Charge transfer with three strictly correlated electrons on 6 sites of a triangular lattice

A finite lattice model has three electrons, at most two per site. Along two unit vectors at 60°, the sites are A (1,0), B (2,0), C (0,1), D (1,1), E (2,1), F (0,2):

   A B
  C D E
   F

The Coulomb pair energy 36/r is rounded to w = 36, 21, 18 at squared distances r² = 1, 3, 4. A pair on one site has w = 50. For 0 ≤ x ≤ 1 the mean occupations are ρ = A 0.3, B 0.6, C 0.6, D 0.4, E x, F 1.1 − x. A plan is a mixture of configurations (lists of occupied sites) with these means, and V(x) is the least mean repulsion of any plan.

The pair energies are
   A  B  C  D  E  F
A 50 36 36 36 21 21
B    50 21 36 36 18
C       50 36 18 36
D          50 36 36
E             50 21
F                50

Lower bounds. For a potential u on the sites, let c be the least of repulsion minus summed u over the 50 configurations. Averaging over a plan gives V(x) ≥ c + Σ u_i ρ_i(x), a line of slope u_E − u_F. Each u below is optimal at the stated x, and a configuration that attains c is in brackets.
1. At x = 0, u = (4, 0, 19, 33, 0, 30) has c = 93 − 67 = 26 (ADF) and Σuρ = 58.8 − 30x, so V ≥ 84.8 − 30x.
2. At x = 1, u = (3, 15, 0, 30, 15, 0) has c = 93 − 48 = 45 (ADE) and Σuρ = 21.9 + 15x, so V ≥ 66.9 + 15x.
3. Lines 1 and 2 cross at x ≈ 0.40, where u = (6, 3, 15, 30, 0, 12) has c = 93 − 48 = 45 (ADF) and Σuρ = 37.8 − 12x, so V ≥ 82.8 − 12x.
4. Lines 1 and 3 cross at x ≈ 0.11, where u = (3, 0, 15, 30, 0, 15) has c = 93 − 48 = 45 (ADF) and Σuρ = 38.4 − 15x, so V ≥ 83.4 − 15x.
5. Lines 2 and 3 cross at x ≈ 0.59, where u = (0, 9, 9, 24, 6, 6) has c = 63 − 12 = 51 (AEF) and Σuρ = 27, so V ≥ 78.
6. Lines 1 and 4 cross at x ≈ 0.09, where u = (3, 0, 17, 32, 0, 28) has c = 93 − 63 = 30 (ADF) and Σuρ = 54.7 − 28x, so V ≥ 84.7 − 28x.
7. Lines 2 and 5 cross at x = 0.74, where u = (6, 15, 3, 30, 12, 0) has c = 93 − 48 = 45 (ADE) and Σuρ = 24.6 + 12x, so V ≥ 69.6 + 12x.

Upper bounds. At both ends, and wherever the highest line changes, a plan attains it:
x = 0: 0.5 BCF + 0.3 ADF + 0.1 BFF + 0.1 CDF costs 0.5·75 + 0.3·93 + 0.1·86 + 0.1·108 = 84.8.
Lines 1 and 6, x = 0.1/2 = 0.05: 0.55 BCF + 0.3 ADF + 0.05 BFF + 0.05 CEF + 0.05 DDF costs 0.55·75 + 0.3·93 + 0.05·86 + 0.05·75 + 0.05·122 = 83.3.
Lines 6 and 4, x = 1.3/13 = 0.1: 0.5 BCF + 0.3 ADF + 0.1 BDF + 0.1 CEF costs 0.5·75 + 0.3·93 + 0.1·90 + 0.1·75 = 81.9.
Lines 4 and 3, x = 0.6/3 = 0.2: 0.5 BCF + 0.2 ADF + 0.1 AEF + 0.1 BDF + 0.1 CDE costs 0.5·75 + 0.2·93 + 0.1·63 + 0.1·90 + 0.1·90 = 80.4.
Lines 3 and 5, x = 4.8/12 = 0.4: 0.3 AEF + 0.3 BCF + 0.2 BCD + 0.1 BDF + 0.1 CDE costs 0.3·63 + 0.3·75 + 0.2·93 + 0.1·90 + 0.1·90 = 78.
Lines 5 and 7, x = 8.4/12 = 0.7: 0.3 AEF + 0.3 BCE + 0.2 BCD + 0.1 BDF + 0.1 CDE costs 0.3·63 + 0.3·75 + 0.2·93 + 0.1·90 + 0.1·90 = 78.
Lines 7 and 2, x = 2.7/3 = 0.9: 0.5 BCE + 0.2 ADE + 0.1 AEF + 0.1 BDF + 0.1 CDE costs 0.5·75 + 0.2·93 + 0.1·63 + 0.1·90 + 0.1·90 = 80.4.
x = 1: 0.5 BCE + 0.3 ADE + 0.1 BEF + 0.1 CDE costs 0.5·75 + 0.3·93 + 0.1·75 + 0.1·90 = 81.9.
Mixing neighbouring plans attains it in between, so V is exact throughout. Its greatest sag below its end-to-end chord is 5.64, and relative to that the largest gap was 91% with 2 lines, 40% with 3 or 4 and 8.5% with 5 or 6.

At a kink two potentials are optimal, so their difference stops a combination of counts n from fluctuating:
x | slope | in every optimal plan
0.05 | −30 → −28 | 2n(BE) + n(AD) = 2
0.1 | −28 → −15 | 13n(F) + 2n(CD) = 15
0.2 | −15 → −12 | n(AB) − n(F) = 0
0.4 | −12 → 0 | n(BE) = 1
0.7 | 0 → 12 | n(CF) = 1
0.9 | 12 → 15 | n(E) − n(AC) = 0
For any bias b between −28 and −15, V(x) − bx is least at x = 0.1.